Density-matrix conditions for a six-site cluster with nine bonds in the Hubbard model

The six sites have one orbital each, and the nine bonds are 1–2–3–4–5–6, 1–3, 1–5, 2–5 and 3–6. The Hamiltonian is H = −t Σ hᵢⱼ + U Σ nᵢ↑nᵢ↓, where hᵢⱼ = Σσ (c†ᵢσ cⱼσ + h.c.) hops along a bond. Here t = 1 and U = 12, so energies are in units of t.

We bound E₀, the lowest energy of this finite lattice model with six electrons and any spin, by minimizing ⟨H⟩ under conditions that every two-electron density matrix obeys. The dual solutions are verified in interval arithmetic.

Bounds are rounded outwards (lower ones down, upper ones up, after a tiny safety margin that can shift even round values). Gaps, gains and their percentages come from the printed numbers.

The one-electron levels are −3.141, −0.485, 0 (twice), 1 and 2.626, so six free electrons leave an open shell, with two in the two orbitals at 0. The best determinant found, with Sᶻ = 1, gives E₀ ≤ −1.292 and a Lanczos vector of spin 0 over 400 determinants gives E₀ ≤ −1.585, a correlation energy of 0.293.

Averaged over spin rotations and the eight permutations of the sites that preserve H, the one- and two-electron density matrices have 102 distinct entries, which fix ⟨H⟩ and are tied by ⟨Σnᵢ⟩ = 6 and ⟨c†c(Σnᵢ − 6)⟩ = 0. Condition D asks for ⟨A†A⟩ ≥ 0 for every combination A of products cc, which gives blocks of 21 singlet and 15 triplet pairs. Alone, it lets all 15 electron pairs take the ground state of two electrons with the one-body terms divided by 5. That energy is at least −1.0194 for a singlet and −0.7253 for a triplet, so E₀ ≥ 15×(−1.0194) = −15.2910. This puts 5.08 electrons in one orbital.

Q does the same for c†c†, and G for c†c less a constant, with 36 charge and 36 spin operators. T1 and T2 ask for ⟨A†A + AA†⟩ ≥ 0 with A made of ccc or of c†cc, in which three-electron terms cancel; T2 has 216 spin-½ and 90 spin-3/2 operators. Symmetry splits the blocks further.

conditions | largest block | seconds | E₀ ≥ | gap/correlation energy
DQ | 9 | 0.05 | −2.808 | 417%
DG | 12 | 0.08 | −2.023 | 149%
DQG | 12 | 0.1 | −1.941 | 122%
DQG + T1 | 17 | 0.2 | −1.783 | 68%
DQG + T2 terms within a bond | 18 | 0.2 | −1.904 | 109%
DQG + T2 terms on any two sites | 30 | 0.2 | −1.680 | 32%
DQG + T1 + T2 | 54 | 0.5 | −1.630 | 15%

The optima found violate the missing conditions by these lowest eigenvalues, for A with a unit vector of coefficients over distinct products of spin orbitals.

optimum | Q (singlet, triplet) | G (charge, spin) | T1 (spin ½, 3/2) | T2 (spin ½, 3/2)
D | −1.7, −1.7 | −2.4, −10 | −1.9, −1.9 | −10, −10
DQ | imposed | −0.77, −0.71 | −0.30, −0.22 | −0.81, −0.80
DG | −0.055, ≥ 0 | imposed | −0.13, −0.042 | −0.17, −0.11
DQG | imposed | imposed | −0.13, −0.049 | −0.18, −0.12
DQG + T1 | imposed | imposed | imposed | −0.056, −0.066

A most violated T2 operator at the DQG optimum has 9%, 70% and 21% of its weight on one, two and three sites. Of the 0.311 that T1 and T2 gain together, T1 alone brings 51% and T2 within bonds 12%. Taking one block out of DQG lowers its unrounded bound by 0.316 for G's spin block, 0.082 for Q's singlets, 0.078 for D's singlets and 0.059 for G's charge block, and by under 0.001 for D's triplets or Q's triplets. Some of the uncertified optimal moments compare with the symmetry-averaged trial state's as follows.

moment | DQ | DQG | all five | trial state
⟨n₁⟩ | 0.990 | 0.998 | 0.998 | 0.994
⟨n₃⟩ | 1.004 | 1.001 | 1.000 | 1.004
⟨n₄⟩ | 1.006 | 1.001 | 1.001 | 1.002
⟨n₁↑n₁↓⟩ | 0.017 | 0.020 | 0.018 | 0.016
⟨n₃↑n₃↓⟩ | 0.025 | 0.026 | 0.026 | 0.025
⟨n₄↑n₄↓⟩ | 0.022 | 0.017 | 0.017 | 0.019
⟨h₁₂⟩ | 1.015 | 0.426 | 0.396 | 0.635
⟨h₁₃⟩ | 0.257 | 0.335 | 0.275 | 0.158
⟨h₃₄⟩ | 0.577 | 0.421 | 0.402 | 0.440
⟨S₁·S₂⟩ | −1.509 | −0.334 | −0.329 | −0.712
⟨S₁·S₃⟩ | −0.128 | −0.210 | −0.183 | 0.001
⟨S₃·S₄⟩ | −0.643 | −0.343 | −0.389 | −0.472
natural occupation 2 | 1.535 | 1.161 | 1.154 | 1.286
natural occupation 3 | 1.002 | 1.015 | 1.000 | 1.000
natural occupation 4 | 0.945 | 0.994 | 1.000 | 1.000
natural occupation 5 | 0.483 | 0.785 | 0.800 | 0.677

As U varies, the first three rungs give these lower bounds.

U | best determinant | trial spin | E₀ ≤ | DQ | DG | DQG | last gap/correlation energy
−4 | −15.447 | 0 | −16.061 | −60.001 | −16.218 | −16.189 | 21%
1 | −5.998 | 0 | −6.078 | −6.241 | −6.131 | −6.102 | 30%
2 | −4.814 | 0 | −5.109 | −5.529 | −5.254 | −5.185 | 26%
4 | −3.122 | 0 | −3.708 | −4.557 | −4.016 | −3.917 | 36%
8 | −1.864 | 0 | −2.256 | −3.450 | −2.707 | −2.608 | 90%
16 | −0.982 | 0 | −1.214 | −2.377 | −1.605 | −1.540 | 141%